A particle in a polyomino of 16 squares with four partitions

· A B C ·
D E F G H
I J K L M
N O P · ·

A to P are unit squares. Walls of zero thickness stand between B and C, between B and F, between K and L and between N and O. Bound the lowest eigenvalue λ of the continuum −∇² in the lettered region, with ψ = 0 on its walls. Which shared edges matter most to the lower bound?

Bounds are rounded outwards (lower ones down, upper ones up). Gaps and losses come from the printed bounds.

Enlarging the region lowers λ, so the enclosing 5×4 box gives λ ≥ π²(1/25 + 1/16) ≥ 1.011. Rounding it into a disc of the same area 16 also lowers it (Faber–Krahn), so λ ≥ 2.4048²π/16 ≥ 1.135. Along a wall-to-wall chord of length ℓ, the kinetic energy is at least π²/ℓ² per unit probability. Summed over the axis-parallel chords through a point, 1/ℓ² is 1/25 + 1/16 = 41/400 in E; 1/25 + 1/9 = 34/225 in D, F and G; 1/16 + 1/9 = 25/144 in J; 1/9 + 1/9 = 2/9 in I and K; 1/25 + 1/4 = 29/100 in H; 1/16 + 1/4 = 5/16 in A and O; and no less in B, C, L, M, N and P. So λ ≥ 41π²/400 ≥ 1.011.

The inscribed 3×2 rectangle DEFIJK gives λ ≤ 13π²/36 ≤ 3.565. A better trial state mixes the normalized ground states of four rectangles, each extended by zero: u₁ on DEFIJK (3×2, level 3.565), u₂ on EFJKOP (2×3, level 3.565), u₃ on DEFGH (5×1, level 10.27) and u₄ on AEJO (1×4, level 10.49). Where they overlap, (∫uᵢuⱼ, ∫∇uᵢ·∇uⱼ) is (0.656, 1.44) for u₁u₂; (0.439, 1.26) for u₁u₃; (0.607, 1.05) for u₁u₄; (0.264, 0.394) for u₂u₃; (0.534, 1.65) for u₂u₄; (0.264, 0.268) for u₃u₄. These are rounded to the safe side, and ψ = 10u₁ + 9u₂ + u₃ + u₄ has ∫ψ² ≥ 336.892 and ∫|∇ψ|² ≤ 1008.753, so λ ≤ 2.995.

Hersch's method gives each shared edge its own number p, and adds p∫ψ² over that edge to the energy on one side and −p∫ψ² on the other, which changes nothing in total. Each square then separates into intervals with these Robin coefficients at their ends (∞ at walls), and λ is at least the lowest square's level. The table gives each interval's two coefficients and its ground state, with rounded constants and coordinates measured within the square, and adds up the exact levels, each rounded down.

square | x ends: ground state | y ends: ground state | level ≥
A | (∞, 2.7): sin(2.41x) | (−2, ∞): sinh(1.92(1−y)) | 5.819 − 3.668 = 2.151
B | (−2.7, ∞): sinh(2.67(1−x)) | (∞, ∞): sin(πy) | −7.153 + 9.869 = 2.716
C | (∞, ∞): sin(πx) | (−2.7, ∞): sinh(2.67(1−y)) | 9.869 − 7.153 = 2.716
D | (∞, −0.9): sin(0.542x) | (−0.2, ∞): sin(1.43(1−y)) | 0.294 + 2.050 = 2.344
E | (0.9, 0.8): cos(1.22x − 0.64) | (−0.3, 2): sin(0.831(1−y) + 0.39) | 1.482 + 0.689 = 2.171
F | (−0.8, 0.9): sinh(0.775(1−x) + 1.3) | (0.2, ∞): sin(1.69(1−y)) | −0.601 + 2.851 = 2.250
G | (−0.9, 1.1): sinh(0.862(1−x) + 1.1) | (1.5, 2.7): sin(1.72(1−y) + 0.57) | −0.743 + 2.960 = 2.217
H | (−1.1, ∞): sinh(0.553(1−x)) | (0.1, ∞): sin(1.63(1−y)) | −0.307 + 2.663 = 2.356
I | (∞, −0.8): sin(0.759x) | (2.7, 0.2): sin(1.28y + 0.44) | 0.576 + 1.643 = 2.219
J | (0.8, 0.3): cos(0.981x − 0.68) | (1.3, 0.3): cos(1.12y − 0.86) | 0.962 + 1.256 = 2.218
K | (−0.3, ∞): sin(1.35(1−x)) | (0.8, −0.2): cos(0.604y − 0.92) | 1.829 + 0.365 = 2.194
L | (∞, 1): sin(2.03x) | (∞, −1.5): sinh(1.29y) | 4.115 − 1.659 = 2.456
M | (−1, ∞): (1−x) | (∞, −0.1): sin(1.50y) | 2.263
N | (∞, ∞): sin(πx) | (∞, −2.7): sinh(2.67y) | 9.869 − 7.153 = 2.716
O | (∞, 0.4): sin(1.79x) | (∞, −1.3): sinh(0.978y) | 3.206 − 0.956 = 2.250
P | (−0.4, ∞): sin(1.26(1−x)) | (∞, −0.8): sin(0.759y) | 1.598 + 0.576 = 2.174

Hence λ ≥ 2.151, set by A. Subdividing tightens this. Each row below uses the optimal p on its grid for the lower bound, and Rayleigh–Ritz with piecewise biquadratic functions for the upper one. Graded parts grow as 1:3:5:… from both ends.

parts per side | numbers p | functions | lower | upper | gap/upper | time
1 | 19 | 39 | 2.221 | 2.541 | 13% | 10 ms
2 equal | 102 | 205 | 2.298 | 2.496 | 7.9% | 20 ms
4 equal | 460 | 921 | 2.365 | 2.473 | 4.4% | 0.2 s
8 equal | 1944 | 3889 | 2.405 | 2.462 | 2.3% | 0.2 s
8 graded | 1944 | 3889 | 2.429 | 2.454 | 1.0% | 0.2 s
16 graded | 7984 | 15969 | 2.4438 | 2.4514 | 0.31% | 1.0 s

The certificate's 2.151 closes 77% of the gap between Faber–Krahn's 1.135 and the upper bound 2.4514.

The undivided squares give 2.221 with optimal p. Here one edge at a time is held at p = 0, a plain Neumann cut, and the others are re-optimized.

edge | size of its best p | λ ≥ | loss
J–O | 1.34 | 1.901 | 0.320
A–E | 2.00 | 1.926 | 0.295
I–J | 0.79 | 2.030 | 0.191
D–E | 0.97 | 2.044 | 0.177
I–N | 2.79 | 2.070 | 0.151
E–F | 0.73 | 2.086 | 0.135
A–B | 2.79 | 2.144 | 0.077
C–G | 2.79 | 2.147 | 0.074
J–K | 0.33 | 2.166 | 0.055
F–G | 0.94 | 2.167 | 0.054
K–P | 0.73 | 2.171 | 0.050
E–J | 0.26 | 2.177 | 0.044
G–L | 1.57 | 2.182 | 0.039
O–P | 0.46 | 2.203 | 0.018

No other edge costs more than the last row. The largest p, 2.79 at A–B (tied with two others), isn't the most needed: its two squares hold 0.8% of the best trial state, and those of J–O hold 38%.